Sturmian bounds for H₅⁴⁺ as a piece of the triangular lattice

Nuclei 1–5, each of charge 1, are fixed in the xy plane at (0,0), (1,1), (3,1), (5,1) and (6,2), with x in units of 1.5 and y in units of 1.5√3. An electron in ℝ³, at distances r₁, …, r₅ from them, has H = −½Δ − 1/r₁ − … − 1/r₅ in atomic units. We enclose its ground energy E.

Bounds are rounded outwards (lower ones down, upper ones up), and the ratios Mv/v up for E's lower bound and down for its upper one. Gaps and percentages of −E come from the printed bounds.

The point group C₂h makes the sites within {1,5} and {2,4} equivalent. The table gives the distances Rᵢⱼ, the potential of the other charges Zⱼ, and ⟨H⟩ (rounded up) in each nucleus's own 1s orbital. Distances, overlaps and matrices are shown rounded, but used unrounded.
site | to 1 | to 2 | to 3 | to 4 | to 5 | Σ Zⱼ/Rᵢⱼ | 1s energy
1 | 0 | 3 | 5.20 | 7.94 | 10.4 | 0.748 | −1.24
2 | 3 | 0 | 3 | 6 | 7.94 | 0.959 | −1.45
3 | 5.20 | 3 | 0 | 3 | 5.20 | 1.05 | −1.54
Site 3 gives E ≤ −1.54, and merging all 5 units of charge gives E ≥ −12.5.

In the inner product of −½Δ + k²/2, k/rᵢ = Σₙ Pᵢₙ/n, where Pᵢₙ projects on the n² Sturmians of shell n about site i (hydrogen orbitals, all with exponent k). So H ≥ −k²/2 exactly when K = Σ ZᵢPᵢₙ/n is at most k (Birman–Schwinger). Past shell N, replacing 1/n by 1/(N+1) raises K and gives a lower bound on E, while replacing it by 0 gives an upper bound. As Σₙ Pᵢₙ = 1, either leaves a finite matrix.

For N = 1, K ≤ 2.5 + ½Σ ZᵢPᵢ₁, and that sum's nonzero eigenvalues are those of Mᵢⱼ = S(Rᵢⱼ)Zⱼ, with the overlap S(R) = (1+kR)e^(−kR). For a positive v, the top one lies between the least and greatest (Mv)ᵢ/vᵢ (Collatz–Wielandt). At k = 3.05, S(3) = 0.0011 and the rest are under 0.0005. With v = 1 the greatest ratio is 1.003. So K ≤ 2.5 + 1.003/2 ≤ 3.05, and E ≥ −4.65125.
For the upper bound, K ≥ Σ ZᵢPᵢ₁. At k = 1.2, S(3) = 0.126, S(5.20) = 0.014, S(6) = 0.0061, S(7.94) = 0.00077 and the rest are under 0.0005. Here are M, with its columns summed over equivalent sites, and a v:
M | 1,5 | 2,4 | 3 | v | Mv/v
1 | 1.000 | 0.126 | 0.014 | 2 | 1.210
2 | 0.126 | 1.006 | 0.126 | 3 | 1.216
3 | 0.028 | 0.251 | 1 | 3 | 1.270
So K reaches 1.210 ≥ 1.2, and E ≤ −0.72.

More shells, with k tuned, give these bounds in interval arithmetic. Only functions invariant under C₂h are needed, as the ground state is positive.
N | functions | tail 5/(N+1) | lower | upper | gap/(−E) | time
1 | 3 | 5/2 | −4.51 | −0.74 | 236% | 30 ms
2 | 10 | 5/3 | −2.75 | −0.91 | 115% | 20 ms
3 | 26 | 5/4 | −2.09 | −1.12 | 61% | 20 ms
4 | 50 | 1 | −1.82 | −1.28 | 34% | 30 ms
6 | 140 | 5/7 | −1.66 | −1.48 | 11% | 60 ms
8 | 300 | 5/9 | −1.624 | −1.564 | 3.8% | 0.2 s
12 | 910 | 5/13 | −1.609 | −1.592 | 1.1% | 2.1 s
15 | 1704 | 5/16 | −1.6059 | −1.5970 | 0.56% | 6.9 s
From N = 8 to 15 the gap falls like N^−3.0. The upper bound passes site 3's −1.54 by N = 8. An uncertified Ritz calculation in 215 Gaussians gives −1.6025.

A cut only misprices the weight beyond it. Here, uncertified, are the N = 15 trial state's weights ⟨Pᵢₙ⟩ in percent, the Gaussians' ⟨1/rᵢ⟩ = −∂E/∂Zᵢ, and the same derivative of the N = 2 lower bound.
site | n=1 | 2 | 3 | 4 | 5 | 6 | 7 | 8 | n>8 | ⟨1/rᵢ⟩ | at N=2
1 | 0.7 | 1.9 | 6.1 | 13.0 | 17.4 | 18.2 | 16.0 | 9.7 | 17.0 | 0.211 | 0.884
2 | 13.6 | 12.4 | 17.6 | 22.4 | 15.5 | 6.9 | 3.7 | 2.4 | 5.5 | 0.427 | 1.15
3 | 50.4 | 22.4 | 12.3 | 8.0 | 4.0 | 0.5 | 0.9 | 0.3 | 1.2 | 0.797 | 1.29
So ⟨−½Δ⟩ ≈ −1.602 + 2×0.211 + 2×0.427 + 0.797 ≈ 0.47. Cutting only some sites from 8 shells to 2 drops the lower bound from −1.624 to −2.129 for {1,5} (32% of −E), −1.900 for {2,4} (17%) and −1.687 for {3} (3.9%).

Multiplying every length by t, at N = 8, with the nuclear repulsion U ≥ 2.233/t:
t | E | gap/(−E) | E + U at least
0.25 | [−4.191, −4.179] | 0.29% | 4.74
0.5 | [−2.634, −2.612] | 0.84% | 1.83
0.75 | [−1.981, −1.943] | 2.0% | 0.996
1 | [−1.624, −1.564] | 3.8% | 0.609
1.25 | [−1.408, −1.317] | 6.9% | 0.378
1.5 | [−1.28, −1.13] | 13% | 0.208
2 | [−1.14, −0.89] | 28% | −0.0235